Frustrating spins 1/2 on a doubly bridged pair of triangles

All 6 sites have spin s = 1/2. H = Σ J Sᵢ·Sⱼ over 8 bonds:
J = 4 on 2–5, 3–4
J = 1 on 1–2, 1–3, 4–6, 5–6
J = x on 2–3, 4–5
As x rises from 0, bound the first point x* at which the ground state's total spin changes.

Bounds are rounded outwards (lower ones down, upper ones up), and the intercepts and slopes of the states' lines are rounded up.

Write H = A + xB. For x ≤ 0, Lieb–Mattis applies to the sublattices {1,4,5} and {2,3,6}, of spins 3×1/2 = 3/2 and 3×1/2 = 3/2, so S = 0. Let E be the lowest energy with S = 0, and F that of the other 3 sectors. Certified diagonalization (<0.1 s) gives, at x = 0:
S | multiplets | energy ≥ | slope ⟨B⟩ ≤
0 | 5 | −6.444 | 0.104
1 | 9 | −6.126 | 0.031
2 | 5 | −1.638 | 0.501
3 | 1 | 2.999 | 0.501

Split B into solvable pieces:
  S₂·S₃ ≥ −(1/2)×(1/2 + 1) = −0.75; likewise S₄·S₅
So B ≥ −2×0.75 = −1.5. By Weyl, F ≥ −6.126 − 1.5x while E's state at x = 0 gives E ≤ −6.443 + 0.104x, so x* ≥ 0.317/1.604 ≥ 0.197.

E and F are concave, so they lie above their chords and below their states' lines ⟨A⟩ + x⟨B⟩. The spin holds while one of E's lines is under F's chords, and has changed once one of F's lines is under E's chords.
x = 2: E ≥ −6.685 with line −5.893 − 0.395x, and F ≥ −6.527 (S = 1) with line −5.584 − 0.47x.
  −6.443 + 0.104x minus F's chord is −0.317 at 0 and 0.292 at 2, so x* ≥ 2×0.317/0.609 ≥ 1.04.
x = 1: E ≥ −6.439 with line −6.33 − 0.107x, and F ≥ −6.2 (S = 1) with line −6.009 − 0.189x.
  [1, 2] is safe: at worst, where two of E's lines meet at 0.437/0.288, −6.492 < −6.370.

So S = 0 for every x up to 2, and x* is larger, if it exists. Classical spins start to cant near 0.500. Further diagonalization finds a ground state with S = 0 at x = 3, 5 and 10.